Ground-state energy of a 6:1 mixture of parallel dipoles with Z = 1 and 2 in 2 dimensions

Classical parallel dipoles of the species P and Q, with moments Z = 1 and 2, fill a plane in the proportions 6:1. The pair energy is Z_i Z_j/r³. The dipoles are normal to the plane, and there is one per unit area on average. Bound E₀, the infimum of the energy per formula unit P₆Q over all periodic arrangements, with any cell.

Bounds are rounded outwards (lower ones down, upper ones up). Gaps and other differences come from the printed bounds.

Write 1/r³ = (2/√π) ∫ √τ exp(−τr²) dτ. Each Gaussian is nonnegative and so is its transform, so it contributes at least the larger of 0 and ½[(64/7)π/τ − 10], from the mean density and ΣZ² = 10. They cross at τ = (32/35)π. Integrating gives Onsager's smearing bound, E₀ ≥ (4π/3) × 10 × (32/35)^(3/2) ≥ 36.61.

A crystal with the energy ε per particle at density 1 has ερ^(3/2) at density ρ. Coexisting crystals at equal pressure then have the mean energy ⟨ε^(2/5)⟩^(5/2), so the table gives ε^(2/5). It has the pure crystals and the best compounds tried (overall or for this composition), whose free parameters are tuned within a range.
formula | structure type | if unmixed | change | value, at most
P | triangular | – | – | 1.816362
Q | triangular | – | – | 3.162470
PQ | alternating rows (b/a = 1.49) | 2.489416 | 0.00078 | 2.490192
PQ₂ | double rows (b/a = 4.65) | 2.713767 | 0.00025 | 2.714020
PQ₂ | centred honeycomb | 2.713767 | 0.00092 | 2.714685
P₂Q | centred honeycomb | 2.265065 | −0.0030 | 2.262053
P₆Q | triangles in triangles | 2.008663 | 0.12 | 2.132225
The lowest combination with the right composition is 4 P + P₂Q, with E ≤ 39.964. Here P₂Q is p6mm with a = 1.976, Q at (0, 0), P at (1/3, 2/3).

More generally, replace each pair energy by a smooth h_ij(r) that is no larger. If the matrix of Fourier transforms ĥ_ij(k) is positive semidefinite, the sum of h over all pairs and self-pairs is a sum of squares over k, so keeping k = 0 alone gives E₀ ≥ [Σ n_i n_j ĥ_ij(0)/7 − Σ n_i h_ii(0)]/2, where n = 6, 1. A semidefinite program takes h_ij as a Gaussian-smoothed pair energy plus a polynomial in r² times a Gaussian, and interval arithmetic verifies it. Its dual is the relaxed optimum, a set of neighbour shells (uncertified, and counted only above 0.02 neighbours) that no crystal need have. The table has the nearest shell of each kind of pair. Gaps are relative to the size of the upper bound.
method | P around P | Q around P | Q around Q | lower bound | gap | seconds (per Gaussian width)
Gaussians | – | – | – | 36.61 | 8.4% | –
degree 3 | 5.25 at 1.04 | 1.14 at 1.22 | – | 39.730 | 0.59% | 0.6
degree 7 | 4.72 at 1.03 | 1.17 at 1.17 | – | 39.846 | 0.30% | 0.9
degree 15 | 4.72 at 1.03 | 1.14 at 1.17 | 1.88 at 2.61 | 39.856 | 0.27% | 1.7
degree 25 | 4.72 at 1.03 | 1.14 at 1.17 | 0.89 at 2.44 | 39.856 | 0.27% | 4.6
So 39.856 ≤ E₀ ≤ 39.964. For comparison, P has 6 P around P at 1.02; P₂Q has 3 P around P at 1.14, 3 Q around P at 1.14 and 6 Q around Q at 1.98.

Do the species mix? For one species with Z = 1 at density 1, the same method proves an energy ε of at least 4.4463725 per particle. By scaling, a fully separated state, whatever its crystals, has E ≥ 7[Σ n (Z²ε)^(2/5)/7]^(5/2) ≥ 40.028, and the pure crystals above give E ≤ 40.029. The combination above is lower, so mixing saves between 0.064 and 0.173 per formula unit.